A moment bootstrap for the spinless t–V model on the triangular lattice at n = 3/8

Spinless fermions move on an infinite two-dimensional lattice. The bond vectors, in the lattice basis, are (1,0), (0,1), (1,1). Each site has six bonds.

  H = Σ_bonds [−t T_ij + V n_i n_j],

with T_ij = c†_i c_j + h.c. and n_i = c†_i c_i. Here t = 1 and V = 4. There are n = 3/8 fermions per site, and e is the ground-state energy per site. Which families of operators raise the lower bound on e most?

Bounds on e are rounded outwards (lower ones down, upper ones up), and a tiny safety margin can shift even round values. Gaps and percentages come from the rounded bounds.

For any operators O_a, the matrix ⟨O_a† O_b⟩ is positive semidefinite. The expectation values (moments) of a ground state averaged over the symmetries of H obey this. So the least energy of all symmetric moments that do, and that have the given density, is a lower bound, which a sum of squares certifies. Sites are named by position, so 10 is the site at (1,0). The equation of motion
  [c(11), H] = −[c(00) + c(01) + c(10) + c(12) + c(21) + c(22)] + 4 [n(00) + n(01) + n(10) + n(12) + n(21) + n(22)] c(11)
suggests which O to try.

Positive density matrices on single bonds, kept throughout, give e ≥ −2.2501. At that optimum the amplitudes g = ⟨c†_i c_j⟩ around a site have Σg² = 6 × 0.375² ≈ 0.844, above Pauli's limit ⟨n⟩(1 − ⟨n⟩) = 0.375 × 0.625 ≈ 0.234. Operators are taken from windows: those of radius 0 to 3, counted in bonds, around the sites 00 01 hold 2, 10, 24 and 44 sites. Taking as O every c_i and c†_i in the largest window gives −1.0617. With windows of radius 0, 1, 2 and 3 this bound is −2.2501, −1.1386, −1.0773 and −1.0617.

Upper bounds come from trial states. Uncorrelated sites, filled at random, have energy 1.6875. A Hartree–Fock state in a tripled cell (densities that differ by up to 0.73 on equivalent sites) gives e ≤ 0.1496. Separate strips holding 8/9 of the bonds, in matrix-product states of bond dimension 50, give e ≤ 0.2331. A gap is the distance from a lower bound to 0.1496, relative to the energy 1.6875 − 0.1496 = 1.5379 gained over the uncorrelated sites.

Each round now tries every remaining family and keeps the best. One-site operators fill the window of radius 3, and the others that of radius 2, which has 55 bonds. Here a pair i, j is a bond; a triple i, j, k is any three connected sites; l is two bonds from i; ñ_i = n_i − ½. Adjoints are included. The 7-site ρ is the density matrix of the sites 00 01 10 11 12 21 22. A ground state also has ⟨[H, O]⟩ = 0, which is tried for number-conserving O of low degree whose equation needs no new moments. Trials above a size limit were skipped. Each entry is the rise of the rounded lower bound, in percent of the distance 1.2113 from −1.0617 to the upper bound, and 0 stands for anything under 0.05.
family | new moments at first | round 1 | round 2 | round 3 | round 4
{n_i, c†_i c_j} | 127 | 67.4 | 3.0 | 0.8 | kept
c_i c_j | 41 | 22.4 | 0 | 0 | 0
ñ_i c_j | 192 | 75.0 | kept | kept | kept
ñ_i ñ_j | 40 | 41.3 | 0 | 0 | 0.4
c_i c_j c_k | 356 | 41.3 | 0.4 | 0 | 0
c†_i c_l | 185 | 0 | 0 | 0 | not tried
c_i c_l | 98 | 0 | 0 | 0 | 0
7-site ρ | 190 | 73.0 | 3.6 | kept | kept
⟨[H, O]⟩ = 0 | 0 | no equations | no equations | no equations | 0.1
Most of what 7-site ρ offered in round 1 is also supplied by ñ_i c_j. Most of what {n_i, c†_i c_j} offered in round 1 is also supplied by ñ_i c_j.

In the ladder each row adds to those above it. The last columns are some uncertified means at one optimum. Sums and limits use their unrounded values.
added | moments | largest matrix | seconds for this solve alone | lower bound | gap | T_ij | n_i n_j | Σg² | Pauli's limit
bonds only | 3 | 2 | <0.1 | −2.2501 | 156% | 0.750 | 0.000 | 0.844 | 0.234
c_i | 21 | 44 | <0.1 | −1.0617 | 79% | 0.354 | 0.000 | 0.188 | 0.234
ñ_i c_j | 213 | 154 | 2 | −0.1529 | 20% | 0.263 | 0.053 | 0.103 | 0.234
7-site ρ | 379 | 154 | 2 | −0.1091 | 17% | 0.282 | 0.061 | 0.119 | 0.234
{n_i, c†_i c_j} | 491 | 155 | 2 | −0.0995 | 16% | 0.273 | 0.060 | 0.112 | 0.234
ñ_i ñ_j | 600 | 210 | 5 | −0.0947 | 16% | 0.278 | 0.062 | 0.116 | 0.234
all the others at once | 1513 | 368 | 35 | −0.0798 | 15% | 0.273 | 0.062 | 0.112 | 0.234

From the bound −0.0947 after round 4, leaving out c_i costs 0.0362; ñ_i c_j costs 0.0362; 7-site ρ costs 0.0203; {n_i, c†_i c_j} costs 0.0144; ñ_i ñ_j costs 0.0048.

The gap 0.2294 of the best bound splits among the terms of H by the difference of their uncertified means:
term | coefficient per site | mean in the bound | in the best trial state | part of the gap
T_ij | −3 | 0.27345 | 0.21902 | 0.163
n_i n_j | 12 | 0.06172 | 0.06722 | 0.066

Result: −0.0798 ≤ e ≤ 0.1496, a gap of 15%.